Spin conditions in density-matrix bounds: CSb at 2.3 Å, (7e, 7o)

The bond is stretched from 1.89 to 2.3 Å. H is the Coulomb Hamiltonian of 7 electrons in the 7 natural orbitals of a ²A₁ CASSCF/def2-SVP (core potential on Sb) solution, with 11 inner orbitals (6 a₁, 1 a₂, 2 b₁, 2 b₂) kept full. This finite model is defined by its integrals in double precision, and its lower bounds say nothing about the continuum.

Orbitals (C2v labels; main atomic weights):
1 (a₁): σ; C 2s 67%, Sb 5p 26%
2 (b₁), 3 (b₂): π; Sb 5p 57%, C 2p 43%
4 (a₁): σ; C 2p 63%, C 2s 19%
5 (b₁), 6 (b₂): π*; C 2p 58%, Sb 5p 42%
7 (a₁): σ*; Sb 5p 54%, C 2p 30%

The determinant Φ with occupations |2221000⟩ and unpaired spins up lies at −276.8063 hartree. E is H's lowest doublet eigenvalue, in millihartree (mEh) from there, and −E will be called the correlation energy. How much does each way of imposing the spin tighten the lower bound, and can the bounds order the doublet and the quartet of this H?

Energy bounds are rounded outwards (lower ones down, upper ones up). The gaps and percentages that follow come from the printed numbers.

⟨H⟩ is linear in the one- and two-electron density matrices (the moments), so its minimum under conditions that every state obeys is a lower bound, here certified in interval arithmetic. The minimizing moments are called the optimum. With annihilators a, occupations n = a†a and their total N, ⟨B†B⟩ ≥ 0 for any linear combination B of monomials aa (D), a†a† (Q) or a†a (G). For aaa (T1) or a†aa (T2), the three-electron terms cancel in ⟨B†B + BB†⟩ ≥ 0. T2′ is ⟨B†B + CC†⟩ ≥ 0, where C is of type a†aa and B adds single annihilators to it.

Full CI (208 ²A₁ functions) gives a state Ψ with the leading weights |2221000⟩ 0.641, |2021200⟩ 0.067, |2201020⟩ 0.067, |2111110⟩ 0.058, |2121100⟩ 0.039, |2211010⟩ 0.039 and occupations 1.937, 1.680, 1.680, 1.001, 0.324, 0.324, 0.054. Another doublet lies only about 17 mEh higher, so an optimum may resemble a mixture of states more than Ψ. Ψ proves E ≤ −190.04 and is numerically exact, so a lower bound's gap to that is its own slack. The lowest quartet (⁴A₁, led by |2121100⟩ 0.399, |2211010⟩ 0.399) is at most −163.95 and the lowest sextet (⁶A₁, led by |2111110⟩ 0.947, |1111111⟩ 0.013) is at most −130.0.

With only ⟨X(N − 7)⟩ = 0, for X = 1 or a†a, every spin is admitted. ⟨X(S_z − 1/2)⟩ = 0 admits every S ≥ 1/2. ⟨S²⟩ = 3/4 can also be put on spin-averaged moments. One can also fix ⟨S²⟩ together with any S_z of the doublet. In the top component, S_z = 1/2, which is Ψ's and has 4 ↑ and 3 ↓ electrons, ⟨S₋S₊⟩ = 3/4 − 1/2×3/2 = 0, so ⟨XS₊⟩ = 0 as well.

Lower bounds on E, with gaps over the correlation energy (– was not run):
imposed | moments | DQG | DQG+T1 | DQG+T1+T2′ | seconds | ⟨S²⟩ at DQG
no spin | 209 | −234.4 (23%) | −216.3 (14%) | −196.86 (3.6%) | 0.09/0.2/0.8 | 0.89
S², averaged | 209 | −234.2 (23%) | −216.1 (14%) | −196.25 (3.3%) | 0.09/0.2/0.8 | 0.75
S_z = 1/2 alone | 503 | −223.9 (18%) | −208.60 (9.8%) | – | 0.3/0.6 | 1.28
S², S_z = 1/2, S₊ | 503 | −221.5 (17%) | −207.37 (9.1%) | −194.23 (2.2%) | 0.3/0.6/3.2 | 0.75

The top component closes 29% of the averaged DQG gap.

With S_z = 1/2 alone, the DQG optimum breaks ⟨XS₊⟩ = 0 for X = a†₄↓a₄↑.
term of XS₊ | Ψ | that optimum
a†₁↑a†₄↓a₄↑a₁↓ | −0.001 | −0.007
a†₂↑a†₄↓a₄↑a₂↓ | −0.018 | 0.038
a†₃↑a†₄↓a₄↑a₃↓ | −0.018 | 0.038
n₄↓ − n₄↑n₄↓ | 0.063 | 0.129
a†₄↓a†₅↑a₅↓a₄↑ | −0.014 | 0.016
a†₄↓a†₆↑a₆↓a₄↑ | −0.014 | 0.016
a†₄↓a†₇↑a₇↓a₄↑ | 0.001 | −0.011
sum | −0.001 (0 before rounding) | 0.219

Even in the top component, the DQG optimum violates T1, for example on orbitals 2 [π] and 5 [π*]. For B = a₅↑a₂↓a₂↑ (braces are anticommutators), {B†, B} = n₂↑n₂↓n₅↑ + (1−n₂↑)(1−n₂↓)(1−n₅↑) = 1 − n₂↑ − n₂↓ − n₅↑ + n₂↑n₂↓ + n₂↑n₅↑ + n₂↓n₅↑ has the mean 0.004 in Ψ, but −0.015 in that optimum. Alone, this inequality gains next to nothing.

There too, the DQG optimum violates T2, for example on orbitals 3 [π] and 5, 6 [π*]. For B = a†₅↑a₆↓a₃↓, {B†, B} = n₃↓(1−n₅↑)n₆↓ + (1−n₃↓)n₅↑(1−n₆↓) = n₅↑ − n₃↓n₅↑ + n₃↓n₆↓ − n₅↑n₆↓ has the mean 0.009 in Ψ, but −0.023 in that optimum. Alone, this inequality gains next to nothing.

With averaged moments, the DQG optimum violates T1, for example on orbitals 2 [π] and 5 [π*]. For B = a₅↑a₂↓a₂↑, {B†, B} = n₂↑n₂↓n₅↑ + (1−n₂↑)(1−n₂↓)(1−n₅↑) = 1 − n₂↑ − n₂↓ − n₅↑ + n₂↑n₂↓ + n₂↑n₅↑ + n₂↓n₅↑ has the mean 0.004 in the averaged Ψ, but −0.025 in that optimum.

The quartet is bounded with averaged moments and ⟨S²⟩ = 15/4. With the top component's bounds and the two trial energies, that encloses its height above the doublet.
conditions | quartet ≥ | at least | at most
DQG | −214.5 | −214.5 − (−190.04) = −24.46 | −163.95 − (−221.5) = 57.55
DQG+T1 | −193.1 | −193.1 − (−190.04) = −3.06 | −163.95 − (−207.37) = 43.42
DQG+T1+T2′ | −179.06 | −179.06 − (−190.04) = 10.98 | −163.95 − (−194.23) = 30.28
DQG+T1+T2′ proves that the doublet is the lower of the two in these orbitals, and the last rung pins the splitting to a width of 19.30, or 74% of the trial energies' difference.